Density-matrix conditions for a pentagonal pyramid in the attractive Hubbard model

The six sites have one orbital each, and the 10 bonds are 1–2–3–4–5–6, 1–5, 1–6, 2–6, 3–6 and 4–6. The Hamiltonian is H = −t Σ hᵢⱼ + U Σ nᵢ↑nᵢ↓, where hᵢⱼ = Σσ (c†ᵢσ cⱼσ + h.c.) hops along a bond. Here t = 1 and U = −2, so energies are in units of t.

We bound E₀, the lowest energy of this finite lattice model with four electrons and any spin, by minimizing ⟨H⟩ under conditions that every two-electron density matrix obeys. The dual solutions are verified in interval arithmetic.

Bounds are rounded outwards (lower ones down, upper ones up, after a tiny safety margin that can shift even round values). Gaps, gains and their percentages come from the printed numbers, and those marked ≤ are rounded up.

The one-electron levels are −3.449, −0.618 (twice), 1.449 and 1.618 (twice), so four free electrons leave an open shell, with two in the two orbitals at −0.618. The best determinant found gives E₀ ≤ −9.7605 and a numerical eigenvector of spin 0 over 225 determinants gives E₀ ≤ −10.1555, a correlation energy of 0.3950.

Averaged over spin rotations and the 10 permutations of the sites that preserve H, the one- and two-electron density matrices have 56 distinct entries, which fix ⟨H⟩ and are tied by ⟨Σnᵢ⟩ = 4 and ⟨c†c(Σnᵢ − 4)⟩ = 0. Condition D asks for ⟨A†A⟩ ≥ 0 for every combination A of products cc, which gives blocks of 21 singlet and 15 triplet pairs. Alone, it lets all 6 electron pairs take the ground state of two electrons with the one-body terms divided by 3. That energy is at least −3.0184 for a singlet and −1.3559 for a triplet, so E₀ ≥ 6×(−3.0184) = −18.1104. This puts 3.44 electrons in one orbital.

Q does the same for c†c†, and G for c†c less a constant, with 36 charge and 36 spin operators. T1 and T2 ask for ⟨A†A + AA†⟩ ≥ 0 with A made of ccc or of c†cc, in which three-electron terms cancel; T2 has 216 spin-½ and 90 spin-3/2 operators. Symmetry splits the blocks further.

conditions | largest block | seconds | E₀ ≥ | gap/correlation energy
DQ | 13 | 0.04 | −14.670 | 1143%
DG | 20 | 0.06 | −10.1849 | 7.4%
DQG | 20 | 0.06 | −10.1849 | 7.4%
DQG + T1 | 36 | 0.1 | −10.1845 | 7.3%
DQG + T2 terms within a bond | 37 | 0.1 | −10.1849 | 7.4%
DQG + T2 terms on any two sites | 52 | 0.1 | −10.1818 | 6.7%
DQG + T1 + T2 | 112 | 0.7 | −10.1594 | 0.99%

The optima found violate the missing conditions by these lowest eigenvalues, for A with a unit vector of coefficients over distinct products of spin orbitals.

optimum | Q (singlet, triplet) | G (charge, spin) | T1 (spin ½, 3/2) | T2 (spin ½, 3/2)
D | −0.80, −0.80 | −0.50, −3.4 | −0.88, −0.87 | −3.4, −3.4
DQ | imposed | −0.85, −1.3 | −0.34, −0.34 | −1.3, −1.3
DG | ≥ 0, ≥ 0 | imposed | −0.0019, ≥ 0 | −0.0052, −0.0035
DQG | imposed | imposed | −0.0019, ≥ 0 | −0.0052, −0.0035
DQG + T1 | imposed | imposed | imposed | −0.0045, −0.0033

A most violated T2 operator at the DQG optimum has 1%, 49% and 50% of its weight on one, two and three sites. Of the 0.0255 that T1 and T2 gain together, T1 alone brings 2% and T2 within bonds 0%. Taking one block out of DQG lowers its unrounded bound by 4.338 for G's spin block, 0.024 for D's singlets, 0.018 for G's charge block and 0.002 for D's triplets, and by under 0.001 for Q's singlets or Q's triplets. Some of the uncertified optimal moments compare with the symmetry-averaged trial state's as follows.

moment | DQ | DQG | all five | trial state
⟨n₁⟩ | 0.651 | 0.686 | 0.686 | 0.686
⟨n₆⟩ | 0.747 | 0.572 | 0.569 | 0.569
⟨n₁↑n₁↓⟩ | 0.927 | 0.211 | 0.208 | 0.208
⟨n₆↑n₆↓⟩ | 1.037 | 0.116 | 0.107 | 0.106
⟨h₁₂⟩ | 0.303 | 0.781 | 0.783 | 0.783
⟨h₁₆⟩ | 0.362 | 0.786 | 0.789 | 0.790
⟨S₁·S₂⟩ | −0.019 | −0.050 | −0.053 | −0.054
⟨S₁·S₆⟩ | −0.025 | −0.051 | −0.053 | −0.054
natural occupation 1 | 1.315 | 1.964 | 1.969 | 1.970
natural occupation 2 | 0.685 | 0.974 | 0.973 | 0.974
natural occupation 3 | 0.685 | 0.974 | 0.973 | 0.974
natural occupation 4 | 0.459 | 0.036 | 0.035 | 0.035

As the electron number N varies, the first three rungs give these lower bounds.

N | best determinant | trial spin | E₀ ≤ | DQ | DG | DQG | last gap/correlation energy
2 | −7.28307 | 0 | −7.36266 | −7.36267 | −7.36267 | −7.36267 | ≤0.02%
3 | −8.187 | 1/2 | −8.310 | −10.042 | −8.416 | −8.416 | 86%
4 | −9.7605 | 0 | −10.1555 | −14.670 | −10.1849 | −10.1849 | 7.4%
5 | −10.837 | 1/2 | −11.070 | −21.421 | −11.591 | −11.435 | 157%
6 | −12.495 | 0 | −12.801 | −30.001 | −12.930 | −12.918 | 38%